A particle in a floor plan of 16 rectangles

· A B C D ·
· E F G H I
J K L M · ·
N O P · · ·

The columns are 1, 2, 3, 2, 3 and 1 wide, and the rows, from the top, 3, 1, 2 and 3 high. Bound the lowest eigenvalue λ of the continuum −∇² in the lettered region, with ψ = 0 on its walls. Where is the coarse lower bound's slack?

Bounds are rounded outwards (lower ones down, upper ones up). Gaps come from the printed bounds.

Enlarging the region lowers λ, so the enclosing 12×9 box gives λ ≥ π²(1/144 + 1/81) ≥ 0.1903. Rounding it into a disc of the same area 75 also lowers it (Faber–Krahn), so λ ≥ 2.4048²π/75 ≥ 0.2422. Along a wall-to-wall chord of length ℓ, the kinetic energy is at least π²/ℓ² per unit probability. Summed over the axis-parallel chords through a point, 1/ℓ² is 1/121 + 1/81 = 202/9801 in E and F; 1/100 + 1/81 = 181/8100 in A and B; 1/81 + 1/64 = 145/5184 in K and L; 1/121 + 1/36 = 157/4356 in G; 1/100 + 1/36 = 17/450 in C; 1/81 + 1/36 = 13/324 in O and P; and no less in D, H, I, J, M and N. So λ ≥ 202π²/9801 ≥ 0.2034.

The inscribed 7×6 rectangle ABCEFGKLM gives λ ≤ 85π²/1764 ≤ 0.4756. A better trial state mixes the normalized ground states of four rectangles, each extended by zero: u₁ on ABCEFGKLM (7×6, level 0.4756), u₂ on ABEFKLOP (5×9, level 0.5167), u₃ on JKLNOP (6×5, level 0.6690) and u₄ on ABCDEFGH (10×4, level 0.7156). Where they overlap, (∫uᵢuⱼ, ∫∇uᵢ·∇uⱼ) is (0.695, 0.225) for u₁u₂; (0.109, −0.100) for u₁u₃; (0.684, 0.256) for u₁u₄; (0.642, 0.255) for u₂u₃; (0.312, 0.0690) for u₂u₄. These are rounded to the safe side, and ψ = 10u₁ + 4u₂ + 5u₃ + u₄ has ∫ψ² ≥ 250.356 and ∫|∇ψ|² ≤ 97.1398, so λ ≤ 0.3881.

Hersch's method gives each shared edge its own number p, and adds p∫ψ² over that edge to the energy on one side and −p∫ψ² on the other, which changes nothing in total. Each rectangle then separates into intervals with these Robin coefficients at their ends (∞ at walls), and λ is at least the lowest rectangle's level. The table gives each interval's two coefficients and its ground state, with rounded constants and coordinates measured within the rectangle, and adds up the exact levels, each rounded down.

rectangle | x ends: ground state | y ends: ground state | level ≥
A | (∞, −0.34): sin(0.475x) | (−0.23, ∞): sin(0.312(3−y)) | 0.225 + 0.097 = 0.322
B | (0.34, 0.19): cos(0.390x − 0.72) | (−0.15, ∞): sin(0.405(3−y)) | 0.152 + 0.164 = 0.316
C | (−0.19, 0.49): sin(0.218(2−x) + 0.42) | (0, ∞): cos(πy/6) | 0.047 + 0.274 = 0.321
D | (−0.49, ∞): sinh(0.415(3−x)) | (0.43, ∞): sin(0.706(3−y)) | −0.173 + 0.498 = 0.325
E | (∞, −0.26): sin(0.572x) | (−0.19, 0.23): sinh(0.0604(1−y) + 0.27) | 0.327 − 0.004 = 0.323
F | (0.26, 0.26): cos(0.391x − 0.59) | (0.02, 0.15): cos(0.405y − 0.049) | 0.152 + 0.163 = 0.315
G | (−0.26, 1.1): sin(0.292(2−x) + 0.26) | (0.26, 0): cos(0.489(1−y)) | 0.085 + 0.238 = 0.323
H | (−1.1, 3.1): sinh(1.10(3−x) + 0.37) | (∞, −0.43): sin(1.24y) | −1.207 + 1.527 = 0.320
I | (−3.1, ∞): sinh(3.09(1−x)) | (∞, ∞): sin(πy) | −9.531 + 9.869 = 0.338
J | (∞, −1.17): sinh(0.726x) | (0.28, ∞): sin(0.931(2−y)) | −0.528 + 0.867 = 0.339
K | (1.17, −0.19): sin(0.399x + 0.33) | (0.16, 0.19): cos(0.406y − 0.38) | 0.159 + 0.165 = 0.324
L | (0.19, 0.5): cos(0.427x − 0.42) | (0.37, −0.02): cos(0.367y − 0.79) | 0.182 + 0.134 = 0.316
M | (−0.5, ∞): (2−x) | (∞, −0.26): sin(0.572y) | 0.327
N | (∞, −0.91): sin(0.515x) | (∞, −0.28): sin(0.227y) | 0.265 + 0.051 = 0.316
O | (0.91, −0.14): sin(0.409x + 0.42) | (∞, −0.16): sin(0.395y) | 0.167 + 0.156 = 0.323
P | (0.14, ∞): sin(0.600(3−x)) | (∞, −0.37): sinh(0.194y) | 0.360 − 0.038 = 0.322

Hence λ ≥ 0.315, set by F. Subdividing tightens this. Each row below uses the optimal p on its grid for the lower bound, and Rayleigh–Ritz with piecewise biquadratic functions for the upper one. Graded parts grow as 1:3:5:… from both ends.

parts per side | numbers p | functions | lower | upper | gap/upper | time
1 | 22 | 45 | 0.319 | 0.345 | 7.5% | 6 ms
2 equal | 108 | 217 | 0.329 | 0.342 | 3.8% | 20 ms
4 equal | 472 | 945 | 0.3352 | 0.3406 | 1.6% | 40 ms
8 equal | 1968 | 3937 | 0.3379 | 0.3403 | 0.71% | 0.1 s
8 graded | 1968 | 3937 | 0.3387 | 0.3401 | 0.41% | 0.1 s
16 graded | 8032 | 16065 | 0.33964 | 0.34001 | 0.11% | 0.7 s

The certificate's 0.315 closes 74% of the gap between Faber–Krahn's 0.2422 and the upper bound 0.34001.

With undivided rectangles, the best p makes all 16 levels equal, and their Lagrange multipliers act as probabilities. On the best trial state the 16 inequalities have a total slack of 0.34001 − 0.319 ≈ 0.021. The shares, uncertified, are:

rectangle | multiplier | trial probability | slack
L | 25.0% | 24.4% | 43.1%
B | 17.3% | 19.0% | 1.7%
F | 15.1% | 15.8% | 2.7%
K | 8.9% | 8.8% | 15.9%
P | 7.3% | 7.0% | 7.5%
C | 6.6% | 6.2% | 2.4%
O | 5.0% | 4.5% | 0.4%
G | 4.0% | 3.5% | 11.7%
E | 3.2% | 3.4% | 2.4%
A | 2.8% | 3.4% | 0.2%
M | 2.8% | 2.4% | 7.7%
D | 1.2% | 1.0% | 0.4%
J | 0.3% | 0.2% | 2.2%
H | 0.2% | 0.2% | 1.5%
the other two together | 0.3% | 0.2% | 0.2%